Eleven impenetrable particles of unequal masses

Point particles of masses 3, 3, 6, 6, 3, 2, 3, 2, 3, 6 and 3 keep that order in a hard box of length 1. H = −Σ(1/mᵢ)∂ᵢ², and ψ vanishes at every contact, so this is a billiard in an 11-simplex. Bound its ground energy E, in units of π².

Bounds are rounded outwards (lower ones down, upper ones up). Percentages come from the printed bounds.

Equal masses m are free fermions with E = 506/m, and adding mass lowers E, so 253/3 ≤ E ≤ 253.

Let s₀, …, s₁₁ be the gaps. Their product φ is positive, and its local energy Hφ/φ, whose minimum is a lower bound (Barta), is 2/(3s₀s₁) + 2/(3s₁s₂) + 1/(3s₂s₃) + 1/(3s₃s₄) + 2/(3s₄s₅) + 1/(s₅s₆) + 2/(3s₆s₇) + 1/(s₇s₈) + 2/(3s₈s₉) + 1/(3s₉s₁₀) + 2/(3s₁₀s₁₁). Apply AM–GM with the weights (7, 6, 4, 4, 6, 7, 5, 7, 6, 3, 8)/63. The resulting monomial is least at s = (7, 13, 10, 8, 10, 13, 12, 12, 13, 9, 11, 8)/126, so π²E ≥ 8×63³/(7⁷·8¹⁶·9⁹·10²⁰·11¹¹·12²⁴·13³⁹·14¹⁴·15⁵·18²¹·21⁷·24¹⁶)^(1/63), or E ≥ 96.23.

Dropping the kinetic energy of every (k + 1)-th particle turns it into a wall that may stand anywhere. A block between walls costs e/length², and by Hölder the blocks together cost at least (Σ∛e)³. Unequal blocks are triangles and tetrahedra, certified by finite elements. Their e and all cube roots are rounded down.

k | frozen particles | blocks' masses and e | cost
1 | 1, 3, 5, 7, 9, 11 | (3) 1/3; (6) 1/6; (2) 1/2; (2) 1/2; (6) 1/6 | (0.693 + 0.550 + 0.793 + 0.793 + 0.550)³ ≥ 38.58
1 | 2, 4, 6, 8, 10 | (3) 1/3; (6) 1/6; (3) 1/3; (3) 1/3; (3) 1/3; (3) 1/3 | (0.693 + 0.550 + 0.693 + 0.693 + 0.693 + 0.693)³ ≥ 64.72
2 | 1, 4, 7, 10 | (3, 6) 1.214; (3, 2) 2.062; (2, 3) 2.062; (3) 1/3 | (1.066 + 1.272 + 1.272 + 0.693)³ ≥ 79.67
2 | 2, 5, 8, 11 | (3) 1/3; (6, 6) 5/6; (2, 3) 2.062; (3, 6) 1.214 | (0.693 + 0.941 + 1.272 + 1.066)³ ≥ 62.66
2 | 3, 6, 9 | (3, 3) 5/3; (6, 3) 1.214; (3, 2) 2.062; (6, 3) 1.214 | (1.185 + 1.066 + 1.272 + 1.066)³ ≥ 96.63
3 | 1, 5, 9 | (3, 6, 6) 3.054; (2, 3, 2) 6.265; (6, 3) 1.214 | (1.450 + 1.843 + 1.066)³ ≥ 82.82
3 | 2, 6, 10 | (3) 1/3; (6, 6, 3) 3.054; (3, 2, 3) 5.325; (3) 1/3 | (0.693 + 1.450 + 1.746 + 0.693)³ ≥ 96.19
3 | 3, 7, 11 | (3, 3) 5/3; (6, 3, 2) 4.415; (2, 3, 6) 4.415 | (1.185 + 1.640 + 1.640)³ ≥ 89.01
3 | 4, 8 | (3, 3, 6) 3.752; (3, 2, 3) 5.325; (3, 6, 3) 3.907 | (1.553 + 1.746 + 1.575)³ ≥ 115.7

Each particle moves in k of its k + 1 rows, so E ≥ 38.58 + 64.72 ≥ 103.3, E ≥ (79.67 + 62.66 + 96.63)/2 ≥ 119.4 and E ≥ (82.82 + 96.19 + 89.01 + 115.7)/3 ≥ 127.9. From above, try Πsᵃ, with a power a for each gap.

gap | adjacent Σ1/m | a | Σ(1/m)/(2a − 1) | mean s
s₀ | 1/3 | 5/4 | 2/9 | 3.5/48.5 = 0.072
s₁ | 1/3 + 1/3 = 2/3 | 3/2 | 1/3 | 4/48.5 = 0.082
s₂ | 1/3 + 1/6 = 1/2 | 3/2 | 1/4 | 4/48.5 = 0.082
s₃ | 1/6 + 1/6 = 1/3 | 5/4 | 2/9 | 3.5/48.5 = 0.072
s₄ | 1/6 + 1/3 = 1/2 | 3/2 | 1/4 | 4/48.5 = 0.082
s₅ | 1/3 + 1/2 = 5/6 | 7/4 | 1/3 | 4.5/48.5 = 0.093
s₆ | 1/2 + 1/3 = 5/6 | 7/4 | 1/3 | 4.5/48.5 = 0.093
s₇ | 1/3 + 1/2 = 5/6 | 7/4 | 1/3 | 4.5/48.5 = 0.093
s₈ | 1/2 + 1/3 = 5/6 | 7/4 | 1/3 | 4.5/48.5 = 0.093
s₉ | 1/3 + 1/6 = 1/2 | 3/2 | 1/4 | 4/48.5 = 0.082
s₁₀ | 1/6 + 1/3 = 1/2 | 3/2 | 1/4 | 4/48.5 = 0.082
s₁₁ | 1/3 | 5/4 | 2/9 | 3.5/48.5 = 0.072

With Σ(2a + 1) = 48.5 and the fourth column's sum, Dirichlet's integral gives π²E ≤ 47.5×46.5×(10/3)/4. A polynomial factor improves on it:

degree | terms | E ≤ | excess over 127.9 | time
0 | 1 | 186.5 | 46% | 10 ms
1 | 12 | 185.8 | 45% | 10 ms
2 | 78 | 172.1 | 35% | 30 ms
3 | 364 | 168.7 | 32% | 0.5 s

So 127.9 ≤ E ≤ 168.7, where the lower bound is that of k = 3. The last trial state has the mean gaps (0.069, 0.087, 0.080, 0.070, 0.081, 0.096, 0.096, 0.096, 0.096, 0.081, 0.079, 0.069).